Temple's bound for an excited level of H₆⁵⁺ as a piece of the triangular lattice

Nuclei 1–6, each of charge 1, are fixed in the xy plane at (0,1), (1,0), (2,1), (3,0), (4,1) and (6,1), with x in units of 1.5 and y in units of 1.5√3. An electron in ℝ³, at distances r₁, …, r₆ from them, has H = −½Δ − 1/r₁ − … − 1/r₆ in atomic units. We enclose the lowest level E that transforms like z under Cs, about the centroid, from a trial function's mean ⟨H⟩ and variance σ².

Bounds are rounded outwards (lower ones down, upper ones up), and gaps come from the printed numbers. Each basis's ⟨H⟩ and Eckart's numerator are rounded up, and ρ and Eckart's denominator down.

The point group is Cs, and no two sites are equivalent. The distances, which the sums use unrounded, are
site | to 1 | to 2 | to 3 | to 4 | to 5 | to 6 | others' charge/distance, summed
1 | 0 | 3 | 3 | 5.20 | 6 | 9 | 1.14
2 | 3 | 0 | 3 | 3 | 5.20 | 7.94 | 1.32
3 | 3 | 3 | 0 | 3 | 3 | 6 | 1.50
4 | 5.20 | 3 | 3 | 0 | 3 | 5.20 | 1.38
5 | 6 | 5.20 | 3 | 3 | 0 | 3 | 1.36
6 | 9 | 7.94 | 6 | 5.20 | 3 | 0 | 0.930

All trial functions below have E's symmetry. If ρ is at most the next level of that symmetry, then ⟨(H−E)(H−ρ)⟩ ≥ 0, so E ≥ ⟨H⟩ − σ²/(ρ − ⟨H⟩) once ⟨H⟩ < ρ. Birman–Schwinger with N Sturmian shells on each of the 6 sites and a bounded tail certifies these floors under the first three such levels:
N | lowest | second | third | time
2 | −2.39 | −2.36 | −2.35 | 60 ms
4 | −1.50 | −1.34 | −1.25 | 60 ms
6 | −1.41 | −1.21 | −1.11 | 0.1 s
8 | −1.40 | −1.18 | −1.09 | 0.4 s
11 | −1.393 | −1.175 | −1.083 | 3.4 s
So take ρ = −1.18.

Now give each site Gaussians with exponents 0.01×2.5ʲ, j = 0–16 for p, 0–7 for d and 2–5 for f, and keep their combinations of that symmetry; the interval integrals take 41 s. Temple uses the Ritz vector, and Lehmann's bound is Temple's maximized over the basis, which grows in j or in angular momentum, whichever gives the smaller σ². The split is the percentage of σ² within 0.12 of a site, from 0.12 to 1.2, and beyond 1.2 (uncertified).
basis | size | ⟨H⟩ | σ² ≤ | split | Temple | Lehmann | its gap/(−E)
p, j≤4 | 30 | −1.370 | 0.0245 | <1/30/70 | −1.50 | −1.49 | 8.6%
pd, j≤4 | 90 | −1.3904 | 0.00824 | 1/72/27 | −1.430 | −1.428 | 2.7%
pd, j≤6 | 126 | −1.39151 | 0.00221 | 5/30/65 | −1.4020 | −1.4013 | 0.70%
pdf, j≤6 | 198 | −1.39208 | 0.000773 | 14/72/14 | −1.3958 | −1.3957 | 0.26%
pdf, j≤8 | 222 | −1.392101 | 0.000162 | 20/20/60 | −1.39287 | −1.39279 | 0.049%
pdf, j≤11 | 240 | −1.392101 | 0.000126 | 3/20/77 | −1.39270 | −1.39257 | 0.034%
pdf, j≤16 | 270 | −1.392101 | 0.000127 | 4/20/76 | −1.39270 | −1.39257 | 0.034%
In the last row Temple's bound is 0.000127/0.212 ≈ 0.00060 under ⟨H⟩, and beats the Sturmian floor −1.393.

Raising the top exponent from 2.4 to 15 divides σ² by 4.8 and lifts Temple's bound by 0.0029, while the unrounded ⟨H⟩ moves by 1×10⁻⁵.

Leaving out some of the 270 functions moves the two unrounded bounds as follows:
left out | ⟨H⟩ rises by | Lehmann falls by
j>8 | 1.2×10⁻⁷ | 0.00023
exponents up to 0.025 | 1.6×10⁻⁶ | 1.3×10⁻⁵
d | 0.010 | 0.038
f | 0.00058 | 0.0059
those on {1} | 0.00032 | 0.0011
those on {2} | 0.0022 | 0.0036
those on {3} | 0.0079 | 0.032
those on {4} | 0.0043 | 0.015
those on {5} | 0.0018 | 0.0027
those on {6} | 1.6×10⁻⁵ | 0.00014

The second level's floor from N = 2, −2.36, is under E itself and can't serve as ρ. With ρ = −1.34 from N = 4, Temple's last gap would be 0.0024 in place of 0.00060. Lehmann's method with two levels under ρ = −1.09 gives E ≥ −1.39243. Its floor for the second level of this symmetry, with the second Ritz value, puts that level in [−1.17395, −1.17308], which is [0.2181, 0.2194] above E. By Eckart's inequality, at most (⟨H⟩ − E)/(ρ − E) ≤ 0.00033/0.212 ≤ 0.0016 of the last Ritz vector's squared norm lies outside the true state. Altogether −1.39243 ≤ E ≤ −1.392101.